The ground-state spin of Fe₈ as a sulfide-bridged singly bridged double cubane

Sites 1, 2, 3, 6, 7, 8 are Fe²⁺ (s = 2); sites 4, 5 are Fe³⁺ (s = 5/2). H = Σ J Sᵢ·Sⱼ over 13 bonds (model values, cm⁻¹):
J = 400 on 4–5
J = 150 on 1–4, 2–4, 3–4, 5–6, 5–7, 5–8
J = 50 on 1–2, 1–3, 2–3, 6–7, 6–8, 7–8
Without diagonalizing, which total spin from 0 to 17 has the least energy E(S)? M is the total Sᶻ.

Bounds, including those in the coupled state's steps, are rounded outwards (lower ones down, upper ones up) unless marked “about”. Differences and the percentage come from the printed bounds.

Lieb–Mattis fails on the loop 1–2–3–1, with its 3 antiferromagnetic bonds. A best collinear state turns 4, 6, 7, 8 down and frustrates 1–2, 1–3, 2–3, 6–7, 6–8, 7–8, for an energy −8200 + 2×1200 = −5800 and |M| = 0.

S(A) sums the spins on the sites A, and a ⊗ b → c gives the sizes of two spins and of their sum. In a coupled state Sᵢ acts as gᵢS(A) (projection theorem), with g = 1 at first. Joining A to B adds the energy K times the product S(A)·S(B), where K = Σ J gᵢgⱼ over the bonds between them:
  Align S(1,2,3,5) to 17/2: g = 4/17 for s = 2 and 5/17 for s = 5/2, inner bonds 3×50×4 = 600.
  Align S(4,6,7,8) to 17/2: g = 4/17 for s = 2 and 5/17 for s = 5/2, inner bonds 3×50×4 = 600.
  S(1,2,3,5) with S(4,6,7,8), 17/2 ⊗ 17/2 → 0: product (0 − 80.75 − 80.75)/2 = −80.75, K = 6×150×(4/17)×(5/17) + 400×(5/17)×(5/17) = 28000/289, energy < −7823.5.
So min E ≤ 2×600 − 7823.5 = −6623.5, with S = 0. A matrix-product state certifies E(0) ≤ −6635.7. Any sector with a lower bound above that is out.

Split H − 675M into solvable pieces, whose minima add up to a lower bound. M′ is a piece's own M:
  400 S₄·S₅ is least at 5/2 ⊗ 5/2 → 0: 400×(−8.75) = −3500
  100 S₄·S(1,2,3) − 450M′ is least at 5/2 ⊗ 6 → 7/2: 100×(−17.5) − 450×(7/2) = −3325; likewise S₅·S(6,7,8)
  25 S(1,2,3,4)² − 225M′ is least at spin 7/2: 25×15.75 − 225×(7/2) = −393.75; likewise S(5,6,7,8)²
Bonds in several pieces get their full J: 100 + 50 = 150 on 1–4 (and bonds equivalent by symmetry). The pieces' fields total 450 + 225 = 675 on every site. Subtract the squares' s(s+1) terms, 1337.5. The sum is −3500 − 2×3325 − 2×393.75 − 1337.5 = −12275, so at M = S, E(S) ≥ −12275 + 675S. That reaches −6635.7 at S ≈ 8.35, and excludes S ≥ 9.

A moment bound minimizes ⟨H⟩ requiring only ⟨O†O⟩ ≥ 0 for spin polynomials O of a given degree (at degree 3, scalars and vectors on connected sites), and that S² acts as S(S+1) in the moments used. Optimality adds two facts about a sector's lowest state: ⟨[H, Sᵢ·Sⱼ×Sₖ]⟩ = 0, and ⟨[O, [H, O]]⟩ ≥ 0 for O = Σ c Sᵢ·Sⱼ. Certified bounds on E(S) (costs are for S = 0), with a dash where one wasn't run:
S | multiplets | degree 1 (5 moments, <0.1 s) ≥ | degree 2 (37, <0.1 s) ≥ | + optimality (37, 0.2 s) ≥ | + degree 3 (111, 0.6 s) ≥ | trial ≤
0 | 1325 | −8221.2 | −6636.1 | −6636.1 | −6635.8 | −6635.7
1 | 3785 | −8195.2 | −6612.4 | −6612.4 | −6611.4 | −6611.2
2 | 5720 | −8142.7 | −6564.4 | – | – | –
3 | 6910 | −8062.4 | −6490.7 | – | – | –
4 | 7285 | −7952.6 | −6389.1 | – | – | –
5 | 6925 | −7810.3 | −6255.9 | – | – | –
6 | 6025 | −7631.6 | −6086.0 | – | – | –
7 | 4831 | −7410.7 | −5870.1 | – | – | –
8 | 3577 | −7139.2 | −5590.6 | – | – | –
The spins not listed are already excluded.

Degree 1 removes none; degree 2 removes S = 1 to 8. E(0) is enclosed to 0.1 cm⁻¹ (0.0015% of 6635.7). So the ground state has S = 0, as the collinear state suggests. The lowest level of another spin lies between −6611.4 + 6635.7 = 24.3 and −6611.2 + 6635.8 = 24.6 cm⁻¹ higher. In H − hM, no higher spin crosses before h = 24.3 cm⁻¹, about 26 T at g = 2 (0.9337 cm⁻¹ per tesla).

Uncertified, symmetrized ⟨Sᵢ·Sⱼ⟩ at S = 0 in the last relaxation (trial state in brackets), for one bond of each symmetry class: 4.00 (4.00) on 1–2, −5.50 (−5.50) on 1–4, −7.22 (−7.22) on 4–5.